Is the CCSD density matrix that of any state? HGeCH with Ge–C at 2.9 Å, (8e, 8o)

The model geometry is planar Cs, with these bond lengths in Å: Ge–C 1.71; C–H1 1.09; Ge–H2 1.53. Angles: H1–C–Ge 148°, H2–Ge–C 127°. Dihedral: H1–C–Ge–H2 180°. From there Ge–C is set to 2.9 Å, the pieces moving rigidly. H is the Coulomb Hamiltonian of 8 electrons in the 8 natural orbitals of a ¹A′ CASSCF/cc-pVDZ solution, with 16 inner orbitals (12 a′, 4 a″) kept full. This finite model is defined by its integrals in double precision, and its lower bounds say nothing about the continuum.

Orbitals (Cs labels; main atomic weights):
1 (a′): σ(C–H1); H1 1s 43%, C 2p 28%
2 (a′): σ(Ge–C); Ge 4s 47%, Ge 4p 20%, C 2s 17%
3 (a′): σ*(Ge–C); C 2s 39%, C 2p 25%, Ge 4s 21%
4 (a″): π(Ge–C); C 2p 53%, Ge 4p 46%
5 (a″): π*(Ge–C); Ge 4p 54%, C 2p 46%
6 (a′): in-plane π*(Ge–C); C 2p 60%, Ge 4p 32%
7 (a′): σ*(Ge–C); Ge 4p 54%, C 2p 35%
8 (a′): σ*(C–H1); H1 1s 53%, C 2p 33%

The determinant Φ with occupations |22220000⟩ lies at −2114.0266 hartree. E is H's lowest singlet eigenvalue, in millihartree (mEh) from there, and −E will be called the correlation energy. Which positivity conditions do the CCSD moments break, and does that take the CCSD energy below E?

Energy bounds are rounded outwards (lower ones down, upper ones up), and the Hartree–Fock, MP2, CCSD and CCSD(T) energies towards E. The bounds' gaps, and the percentages that follow, come from the printed numbers.

⟨H⟩ is linear in the one- and two-electron density matrices (the moments), so its minimum under conditions that every state obeys is a lower bound, here certified in interval arithmetic. The minimizing moments are called the optimum. With annihilators a, occupations n = a†a and their total N, ⟨B†B⟩ ≥ 0 for any linear combination B of monomials aa (D), a†a† (Q) or a†a (G). For aaa (T1) or a†aa (T2), the three-electron terms cancel in ⟨B†B + BB†⟩ ≥ 0. The moments are spin-invariant, and obey the sum rules ⟨X(N − 8)⟩ = ⟨XS_z⟩ = 0 for X = 1 or a†a.

Full CI (924 ¹A′ functions) gives a state Ψ with the leading weights |22220000⟩ 0.636, |22202000⟩ 0.275, |22020200⟩ 0.019, |21120110⟩ 0.012, |22002200⟩ 0.0094, |22111100⟩ 0.0091. Ψ proves E ≤ −165.154 and is numerically exact, so a lower bound's gap to that is its own slack. MP2, CCSD (iterated from the CISD amplitudes) and CCSD(T) are floating-point values for the same H, on the restricted Hartree–Fock solution that Φ relaxes to. Its HOMO–LUMO gap is 0.21 hartree. In mEh from Φ, it lies at −5.827, MP2 at −106.160, CCSD at −160.873 and CCSD(T) at −166.790.

The CCSD moments are symmetrized matrix elements between its left (Λ) and right states. They obey the sum rules and give its energy, but since the two states differ, squares need not be positive. Like the optima, they are uncertified. In this selection, n with no arrow counts both spins, and S is an orbital's spin.
rounded mean of | Ψ | CCSD | DQG+T1+T2 | DQG
n₁ | 1.980 | 1.980 | 1.979 | 1.969
n₂ | 1.957 | 1.962 | 1.954 | 1.918
n₃ | 1.899 | 1.920 | 1.886 | 1.847
n₄ | 1.383 | 1.346 | 1.389 | 1.441
n₅ | 0.619 | 0.656 | 0.610 | 0.547
n₆ | 0.097 | 0.078 | 0.111 | 0.163
n₇ | 0.045 | 0.037 | 0.049 | 0.084
n₈ | 0.022 | 0.022 | 0.023 | 0.031
a†₅↑a†₅↓a₄↓a₄↑ | −0.450 | −0.464 | −0.444 | −0.410
a†₆↑a†₆↓a₃↓a₃↑ | −0.163 | −0.152 | −0.176 | −0.204
a†₇↑a†₇↓a₂↓a₂↑ | −0.081 | −0.077 | −0.084 | −0.133
S₆·S₇ | −0.012 | −0.012 | −0.011 | −0.004
S₂·S₃ | −0.011 | −0.011 | −0.010 | −0.002

An eigenvalue is the least value of a condition's mean square over B with coefficients of norm 1. For the CCSD moments:
condition | eigenvalue | its operator B
D | −0.0039 | 0.52 a₅↓a₅↑ − 0.45 a₆↓a₆↑ + 0.41 a₅↓a₄↑ − 0.41 a₅↑a₄↓ + 0.40 a₄↓a₄↑ + …
Q | −0.0043 | 0.52 a†₄↑a†₄↓ − 0.49 a†₄↑a†₅↓ + 0.49 a†₄↓a†₅↑ + 0.40 a†₅↑a†₅↓ − 0.25 a†₃↑a†₃↓ + …
G | −0.0087 | 0.46 a†₃↑a₆↑ + 0.46 a†₃↓a₆↓ + 0.37 a†₄↑a₅↑ + 0.37 a†₄↓a₅↓ + 0.25 a†₅↑a₄↑ + …
T1 | −0.0040 | 0.45 a₅↑a₄↓a₃↑ − 0.39 a₅↓a₄↑a₃↑ + 0.38 a₆↑a₅↑a₄↓ − 0.36 a₆↑a₅↓a₄↑ + 0.23 a₆↓a₆↑a₃↑ + …
T2 | −0.016 | 0.57 a†₄↓a₅↓a₅↑ − 0.46 n₅↓a₄↑ − 0.44 n₅↑a₄↑ + 0.34 n₄↓a₄↑ − 0.17 n₆↑a₄↑ + …

CCSD violates D, for example on orbitals 4 [π(Ge–C)] and 5 [π*(Ge–C)]. Take B₁ = a₄↓a₄↑, B₂ = a₅↓a₅↑ and B₃ = a₅↓a₄↑.
rounded mean of | Ψ | CCSD
B₁†B₁ = n₄↑n₄↓ | 0.6827 | 0.6679
B₂†B₂ = n₅↑n₅↓ | 0.3008 | 0.3231
B₃†B₃ = n₄↑n₅↓ | 0.0056 | 0.0026
B₁†B₂ = a†₄↑a†₄↓a₅↓a₅↑ | −0.4503 | −0.4641
B₁†B₃ = n₄↑a†₄↓a₅↓ | −0.0050 | −0.0297
B₂†B₃ = n₅↓a†₅↑a₄↑ | 0.0050 | 0.0182
For B = 3B₁ + 4B₂ + 4B₃, the last column gives ⟨B†B⟩ = 9×0.6679 + 16×0.3231 + 16×0.0026 − 24×0.4641 − 24×0.0297 + 32×0.0182 = −0.0465, against 0.2795 in Ψ.

CCSD violates Q, for example on orbitals 4 [π(Ge–C)] and 5 [π*(Ge–C)]. Take B₁ = a†₅↑a†₅↓, B₂ = a†₄↑a†₄↓ and B₃ = a†₄↑a†₅↓.
rounded mean of | Ψ | CCSD
B₁†B₁ = (1−n₅↑)(1−n₅↓) = 1 − n₅↑ − n₅↓ + n₅↑n₅↓ | 0.6819 | 0.6671
B₂†B₂ = (1−n₄↑)(1−n₄↓) = 1 − n₄↑ − n₄↓ + n₄↑n₄↓ | 0.3000 | 0.3222
B₃†B₃ = (1−n₄↑)(1−n₅↓) = 1 − n₄↑ − n₅↓ + n₄↑n₅↓ | 0.0048 | 0.0018
B₁†B₂ = a₅↓a₅↑a†₄↑a†₄↓ = a†₄↑a†₄↓a₅↓a₅↑ | −0.4503 | −0.4641
B₁†B₃ = −(1 − n₅↓)a†₄↑a₅↑ | 0.0050 | 0.0297
B₂†B₃ = −(1 − n₄↑)a†₅↓a₄↓ | −0.0050 | −0.0182
For B = 3B₁ + 4B₂ − 4B₃, the last column gives ⟨B†B⟩ = 9×0.6671 + 16×0.3222 + 16×0.0018 − 24×0.4641 − 24×0.0297 + 32×0.0182 = −0.0809, against 0.2467 in Ψ.

CCSD violates G, for example on orbitals 3 [σ*(Ge–C)], 4 [π(Ge–C)], 5 [π*(Ge–C)] and 6 [in-plane π*(Ge–C)]. Take B₁ = a†₅↓a₃↓ and B₂ = a†₄↑a₆↑.
rounded mean of | Ψ | CCSD
B₁†B₁ = n₃↓(1−n₅↓) = n₃↓ − n₃↓n₅↓ | 0.6589 | 0.6343
B₂†B₂ = (1−n₄↑)n₆↑ = n₆↑ − n₄↑n₆↑ | 0.0177 | 0.0016
B₁†B₂ = a†₃↓a₅↓a†₄↑a₆↑ = a†₃↓a†₄↑a₆↑a₅↓ | 0.0402 | 0.0350
In the last column the cross term's size exceeds the Cauchy–Schwarz limit √(0.6343×0.0016) = 0.0319. For B = B₁ − 15B₂, ⟨B†B⟩ = 0.6343 + 225×0.0016 − 30×0.0350 = −0.0557, against 3.4354 in Ψ.

CCSD violates T1, for example on orbitals 4 [π(Ge–C)], 5 [π*(Ge–C)] and 7 [σ*(Ge–C)]. Take B₁ = a₇↑a₅↓a₅↑, B₂ = a₇↑a₅↓a₄↑ and B₃ = a₇↑a₅↑a₄↓ (braces are anticommutators).
rounded mean of | Ψ | CCSD
{B₁†, B₁} = n₅↑n₅↓n₇↑ + (1−n₅↑)(1−n₅↓)(1−n₇↑) = 1 − n₅↑ − n₅↓ − n₇↑ + n₅↑n₅↓ + n₅↑n₇↑ + n₅↓n₇↑ | 0.6759 | 0.6487
{B₂†, B₂} = n₄↑n₅↓n₇↑ + (1−n₄↑)(1−n₅↓)(1−n₇↑) | 0.0055 | 0.0019
{B₃†, B₃} = n₄↓n₅↑n₇↑ + (1−n₄↓)(1−n₅↑)(1−n₇↑) | 0.0041 | 0.0017
{B₁†, B₂} = [n₅↓n₇↑ − (1−n₅↓)(1−n₇↑)]a†₅↑a₄↑ = −(1 − n₅↓ − n₇↑)a†₅↑a₄↑ | 0.0051 | 0.0297
{B₁†, B₃} = −[n₅↑n₇↑ − (1−n₅↑)(1−n₇↑)]a†₅↓a₄↓ = (1 − n₅↑ − n₇↑)a†₅↓a₄↓ | −0.0055 | −0.0297
{B₂†, B₃} = [n₇↑ + (1−n₇↑)]a†₄↑a†₅↓a₅↑a₄↓ = a†₄↑a†₅↓a₅↑a₄↓ | −0.0006 | 0.0009
For B = B₁ − 8B₂ + 8B₃, the last column gives ⟨B†B + BB†⟩ = 0.6487 + 64×0.0019 + 64×0.0017 − 16×0.0297 − 16×0.0297 − 128×0.0009 = −0.1865, against 1.1975 in Ψ.

CCSD violates T2, for example on orbitals 3 [σ*(Ge–C)], 4 [π(Ge–C)] and 5 [π*(Ge–C)]. Take B₁ = a†₄↓a₅↓a₅↑, B₂ = n₃↑a₄↑, B₃ = n₅↑a₄↑ and B₄ = n₅↓a₄↑, with {B₁†, B₂} = 0.
rounded mean of | Ψ | CCSD
{B₁†, B₁} = (1−n₄↓)n₅↑n₅↓ + n₄↓(1−n₅↑)(1−n₅↓) = n₄↓ − n₄↓n₅↑ − n₄↓n₅↓ + n₅↑n₅↓ | 0.9815 | 0.9898
{B₂†, B₂} = n₃↑n₄↑ + n₃↑(1−n₄↑) | 0.9492 | 0.9599
{B₃†, B₃} = n₄↑n₅↑ + (1−n₄↑)n₅↑ | 0.3094 | 0.3280
{B₄†, B₄} = n₄↑n₅↓ + (1−n₄↑)n₅↓ | 0.3094 | 0.3280
{B₁†, B₃} = a†₅↑a₅↑a₄↑a†₅↑a†₅↓a₄↓ = −a†₅↑a†₅↓a₄↓a₄↑ | 0.4503 | 0.4641
{B₁†, B₄} = a†₅↓a₅↓a₄↑a†₅↑a†₅↓a₄↓ = −a†₅↑a†₅↓a₄↓a₄↑ | 0.4503 | 0.4641
{B₂†, B₃} = n₃↑n₄↑n₅↑ + n₃↑(1−n₄↑)n₅↑ = n₃↑n₅↑ | 0.2903 | 0.3256
{B₂†, B₄} = n₃↑n₄↑n₅↓ + n₃↑(1−n₄↑)n₅↓ = n₃↑n₅↓ | 0.2903 | 0.3268
{B₃†, B₄} = n₄↑n₅↑n₅↓ + (1−n₄↑)n₅↑n₅↓ = n₅↑n₅↓ | 0.3008 | 0.3231
For B = 3B₁ + 2B₂ − 3B₃ − 3B₄, the last column gives ⟨B†B + BB†⟩ = 9×0.9898 + 4×0.9599 + 9×0.3280 + 9×0.3280 − 18×0.4641 − 18×0.4641 − 12×0.3256 − 12×0.3268 + 18×0.3231 = −0.0688, against 0.4359 in Ψ.

The lower bounds L are:
conditions | L | gap over −E | seconds
DQ | −1596.594 | 867% | 0.5
DQG | −193.930 | 17% | 0.6
DQG+T1 | −175.905 | 6.5% | 1.4
DQG+T1+T2 | −166.992 | 1.1% | 9.3
Each comes with an identity ⟨H⟩ − L = a sum of squares, which holds for any moments that obey the sum rules. Split by condition, the certificates found give, in mEh:
certificate | moments | D | Q | G | T1 | T2 | rounding | ⟨H⟩ − L
DQ | Ψ | 739.267 | 692.172 | – | – | – | 0.001 | 1431.440
DQ | CCSD | 747.360 | 688.361 | – | – | – | 0.000 | 1435.721
DQG | Ψ | 3.649 | 5.765 | 19.360 | – | – | 0.002 | 28.776
DQG | CCSD | 3.575 | 5.988 | 23.494 | – | – | 0.000 | 33.057
DQG+T1 | Ψ | 0.416 | 0.617 | 2.979 | 6.738 | – | 0.001 | 10.751
DQG+T1 | CCSD | 0.576 | 0.696 | 5.263 | 8.497 | – | 0.000 | 15.032
DQG+T1+T2 | Ψ | 0.060 | 0.077 | 0.178 | 0.169 | 1.353 | 0.001 | 1.838
DQG+T1+T2 | CCSD | 0.163 | 0.189 | 0.958 | 0.370 | 4.439 | 0.000 | 6.119

CCSD is at least 4.281 mEh above E (about 2.6% of −E), although no state has its moments. CCSD(T) lies within the last pair of printed bounds, which do not say on which side of E it is. MP2 is at least 58.994 mEh above E (about 36% of −E).